Replacing the long-range repulsion in a C₁₂H₁₀ non-Kekulé diradical with one square and one hexagon by a short-range lower bound

The molecule is C₁₂H₁₀, with the SMILES [CH2]C(=C)C1=Cc2cccc([CH2])c21. Its 12 carbons, numbered in that order, have one π orbital each, and the 13 bonds are 1–2–3, 4–5–…–11, 2–4, 4–12, 6–12 and 10–12. The Hamiltonian is H = −t Σ hᵢⱼ + U Σ nᵢ↑nᵢ↓ + Σ Vᵢⱼ(nᵢ − 1)(nⱼ − 1), where hᵢⱼ = Σσ (c†ᵢσ cⱼσ + h.c.) hops along a bond. Here t = 2.4 eV and U = 11.26 eV. The geometry is idealized as flat, with bonds of 1.4 Å, regular rings, radial bonds from the rings and 120° angles in the chains; 1–2–4–5 is trans. The last sum has each pair of atoms once. At r Å apart, Vᵢⱼ is Ohno's form U/√(1 + (Ur/14.4)²) rounded to 0.01 eV, which at the shortest distances gives 7.59 eV at 1.40 Å, 6.11 eV at 1.98 Å and 5.25 eV at 2.425 Å.

E₀ is the lowest energy of this finite Pariser–Parr–Pople model with 12 π electrons. How much of the repulsion can a short-range model keep, while staying below it as an operator?

Bounds are rounded outwards (lower ones down, upper ones up), and the uniform repulsion W is rounded down. Errors come from the printed numbers.

Up to one-body terms the repulsion is ½Σᵢⱼ Vᵢⱼnᵢnⱼ, with Vᵢᵢ = U. Some of its rows are:
atom 1: 11.26, 7.59, 5.25, 5.25, 3.60, 3.24, 2.55, 2.42, 2.77, 3.74, 4.12, 4.30
atom 2: 7.59, 11.26, 7.59, 7.59, 4.99, 3.98, 2.93, 2.61, 2.84, 3.76, 3.62, 4.99
atom 3: 5.25, 7.59, 11.26, 5.25, 4.30, 3.24, 2.48, 2.18, 2.28, 2.81, 2.70, 3.60
atom 4: 5.25, 7.59, 5.25, 11.26, 7.59, 6.11, 4.01, 3.37, 3.57, 4.81, 4.01, 7.59
atom 5: 3.60, 4.99, 4.30, 7.59, 11.26, 7.59, 4.81, 3.57, 3.37, 4.01, 3.16, 6.11
atom 6: 3.24, 3.98, 3.24, 6.11, 7.59, 11.26, 7.59, 5.25, 4.68, 5.25, 3.67, 7.59

Put xᵢ = nᵢ − 1, so that Σxᵢ = 0; all eigenvalues below are on such neutral vectors. If V − W is positive semidefinite on them, dropping ½x·(V − W)x can only lower the energy. This is Onsager's argument, and it leaves the repulsion W and a one-body potential. The simpler model's ground state, tried in the full H, also gives an upper bound. A uniform on-site W can be as large as V's least eigenvalue, 1.552 eV, whose charge pattern is (0.10, −0.27, 0.09, 0.43, −0.26, 0.39, −0.21, 0.18, −0.21, 0.37, −0.10, −0.49). With W = 1.55 eV, the dropped term's mean in H's numerical ground state is spread over V's eigenvectors as follows.

eigenvalue v | ⟨x²⟩ along it | ½(v − 1.55)⟨x²⟩
1.552 | 0.6979 | 0.001
2.085 | 0.6397 | 0.171
2.422 | 0.5336 | 0.233
2.799 | 0.5278 | 0.330
3.964 | 0.4235 | 0.511
4.737 | 0.2894 | 0.461
5.571 | 0.2826 | 0.568
6.073 | 0.2471 | 0.559
10.164 | 0.1468 | 0.632
13.056 | 0.1303 | 0.750
19.429 | 0.0521 | 0.466

A small semidefinite program then chooses, for each of three ranges, a W that is positive semidefinite on neutral vectors and makes that mean nearly least, and V − W ⪰ 0 is checked exactly after rounding. The longest-ranged W is not shown. The table has each entry where some W isn't 0.

atom or pair | V | W on-site | W up to one bond
1 | 11.26 | 4.56 | 4.39
2 | 11.26 | 0.18 | 4.16
3 | 11.26 | 5.10 | 6.03
4 | 11.26 | 1.16 | 3.83
5 | 11.26 | 2.86 | 4.48
6 | 11.26 | 0.24 | 3.18
7 | 11.26 | 3.06 | 4.85
8 | 11.26 | 0.95 | 5.27
9 | 11.26 | 3.26 | 4.06
10 | 11.26 | 0.12 | 4.65
11 | 11.26 | 4.98 | 5.46
12 | 11.26 | 1.72 | 3.60
1–2 | 7.59 | 0 | 1.19
2–3 | 7.59 | 0 | 1.75
2–4 | 7.59 | 0 | 1.18
4–5 | 7.59 | 0 | 1.12
4–12 | 7.59 | 0 | 0.99
5–6 | 7.59 | 0 | 1.08
6–7 | 7.59 | 0 | 1.21
6–12 | 7.59 | 0 | 0.65
7–8 | 7.59 | 0 | 1.86
8–9 | 7.59 | 0 | 1.51
9–10 | 7.59 | 0 | 1.18
10–11 | 7.59 | 0 | 1.96
10–12 | 7.59 | 0 | 1.41

Each interacting model's energy is certified by Barta's inequality in Lieb's cone of spin-reflection-positive states, in about 15 s. The best determinant found, which breaks spin symmetry with |n↑ − n↓| up to 0.72, gives −23.740 eV, which is 1.272 eV above the last row's upper bound. Errors are measured from that bound, as shares of this correlation energy.

W | largest eigenvalue of V − W | dropped term's mean in H's state | Σ⟨nᵢ↑nᵢ↓⟩ in the simpler model | E₀ ≥ | E₀ ≤ | lower bound's error
none (Hartree) | 19.43 | 7.758 | degenerate | −34.722 | – | 763%
uniform on-site | 17.88 | 4.682 | 2.47 | −30.646 | −23.692 | 443%
on-site | 17.20 | 3.810 | 2.29 | −29.490 | −24.126 | 352%
up to one bond | 12.26 | 1.543 | 2.14 | −26.718 | −24.810 | 134%
up to two bonds | 7.21 | 0.740 | 2.06 | −25.798 | −24.960 | 62%
all of V | 0.00 | 0.000 | 1.99 | −25.013 | −25.012 | –

Cutting V off in the fluctuations x, while keeping the one-body potential, isn't safe. Taking U alone or U and the bonds' Vᵢⱼ as W leaves least eigenvalues of −9.71 and −11.52 eV in V − W, and gives energies of about −14.793 and −39.860 eV, the first of which is above E₀.